Partition function of an Ising spin glass on the Möbius–Kantor graph

Spins σ = ±1 on sites a to p have H = −ΣJσσ′ over 24 bonds.
J = 1: ab, af, bm, do, ef, fg, gh, hi, kl, no, op
J = −1: ap, bc, cd, ch, de, ej, gl, ij, in, jk, kp, lm, mn
Bound ln Z at kT = 1.

Bounds are rounded outwards (lower ones down, upper ones up), and the gaps between them come from the printed numbers.

As a trial state, keep only the tree ab, af, bc, de, ej, fg, gh, gl, hi, ij, in, kp, lm, no, op. Correlations multiply along it, with t = tanh(1) = 0.7616, so the other bonds' J⟨σσ⟩ are: ap via fghino, t⁷; bm via afgl, t⁵; cd via bafghije, −t⁹; ch via bafg, t⁵; do via ejin, t⁵; ef via jihg, t⁵; jk via inop, t⁵; kl via ponihg, −t⁷; mn via lghi, t⁵. Gibbs–Bogoliubov adds (6t⁵ − t⁹)/T to 16 ln 2 + 15 ln cosh(1), so ln Z ≥ 19.048. Retuning the tree's correlations gives 21.110, with fg moving most, to 0.999.

If a random tree contains each bond with probability ρ, then H is the mean of tree models with couplings J/ρ, and convexity bounds ln Z from above. With the two trees
ap, bc, cd, do, ef, fg, gh, hi, in, jk, kl, kp, mn, no, op
ab, af, bc, bm, ch, de, ej, gl, hi, ij, jk, kp, lm, mn, op
equally likely, ln Z ≤ 16 ln 2 + 9 ln cosh(2) + 6 ln cosh(1) ≤ 25.619. Over all 248,832 spanning trees, ρ is the effective resistance: 5/8 on every bond. That gives 25.293.

Any n sites can hold Σρ ≤ n − 1, and within that limit the best ρ evens out |J|/ρ. The densest part is the whole graph, with Σ|J| = 24 for 15 tree bonds. So ln Z ≤ 16 ln 2 + 15 ln cosh(8/5) ≤ 25.293, whatever the signs.

Splitting Z by the relative signs of some spins merges them into one, which feels the sum of their fields. Each line bounds one branch's ln Z with its own best ρ, after any constant ΣJσσ′/T among the merged spins.
a = c: field −d + f − h − p; 15 ln 2 + 13 ln cosh(21/13) + ln cosh(1) ≤ 23.3241
a = −c: field 2b + d + f + h − p; 15 ln 2 + ln cosh(2) + 13 ln cosh(22/13) ≤ 25.1446
a = c = e: field −2d + 2f − h − j − p; 14 ln 2 + 2 ln cosh(2) + 10 ln cosh(17/10) + ln cosh(1) ≤ 23.185
a = c = −e: field −h + j − p; 14 ln 2 + 10 ln cosh(3/2) + 3 ln cosh(1) ≤ 19.560
a = −c = e: field 2b + 2f + h − j − p; 14 ln 2 + 2 ln cosh(2) + 10 ln cosh(17/10) + ln cosh(1) ≤ 23.185
a = −c = −e: field 2b + 2d + h + j − p; 14 ln 2 + 2 ln cosh(2) + 10 ln cosh(17/10) + ln cosh(1) ≤ 23.185
a = c = e = i: field −2d + 2f − 2j − n − p; 13 ln 2 + 3 ln cosh(2) + 4 ln cosh(7/4) + 3 ln cosh(5/3) + 2 ln cosh(1) ≤ 21.2257
a = c = e = −i: field −2d + 2f − 2h + n − p; 13 ln 2 + 4 ln cosh(2) + 6 ln cosh(5/3) + 2 ln cosh(1) ≤ 21.2300
a = c = −e = i: field −n − p; 13 ln 2 + 6 ln cosh(4/3) + 6 ln cosh(1) ≤ 15.8578
a = c = −e = −i: field −2h + 2j + n − p; 13 ln 2 + 2 ln cosh(2) + 7 ln cosh(11/7) + 3 ln cosh(1) ≤ 19.4061
a = −c = e = i: field 2b + 2f + 2h − 2j − n − p; 13 ln 2 + 5 ln cosh(2) + 6 ln cosh(11/6) + ln cosh(1) ≤ 23.0623
a = −c = e = −i: field 2b + 2f + n − p; 13 ln 2 + 2 ln cosh(2) + 7 ln cosh(11/7) + 3 ln cosh(1) ≤ 19.4061
a = −c = −e = i: field 2b + 2d + 2h − n − p; 13 ln 2 + 3 ln cosh(2) + 4 ln cosh(7/4) + 3 ln cosh(5/3) + 2 ln cosh(1) ≤ 21.2257
a = −c = −e = −i: field 2b + 2d + 2j + n − p; 13 ln 2 + 3 ln cosh(2) + 6 ln cosh(11/6) + 3 ln cosh(1) ≤ 21.2799
The table sums Z over these branches and those of further splits, giving each its own retuned tree for the lower bound. The spins are picked greedily for the upper bound, in an untimed search. Gaps are relative to ln Z − 16 ln 2, which by enumeration is 10.411.
spins merged | ln Z ≥ | ln Z ≤ | gap | time
ac | 21.267 | 25.295 | 39% | 0.1 s
ace | 21.301 | 24.293 | 29% | 0.3 s
acei | 21.360 | 23.593 | 21% | 0.4 s
aceio | 21.399 | 23.229 | 18% | 0.6 s
aceiok | 21.452 | 23.213 | 17% | 0.9 s
aceiokg | 21.492 | 21.766 | 2.6% | 1 s
aceiokgm | 21.500 | 21.501 | 0.0096% | 0.4 s

Of 24 rings of 6 bonds, 12 are frustrated. Enumeration gives the levels −20 (×2), −18 (×8), −16 (×40), −14 (×168), … and ln Z = 21.501. Bethe's choice ρ = 1 gives 21.501. At other temperatures, without branching, ln Z is bounded as follows.
T | tree ≥ | exact | reweighted ≤
4 | 11.55 | 11.83 | 12.26
2 | 12.97 | 13.98 | 15.46
1/2 | 40.76 | 40.77 | 48.72
1/4 | 80.69 | 80.69 | 96.70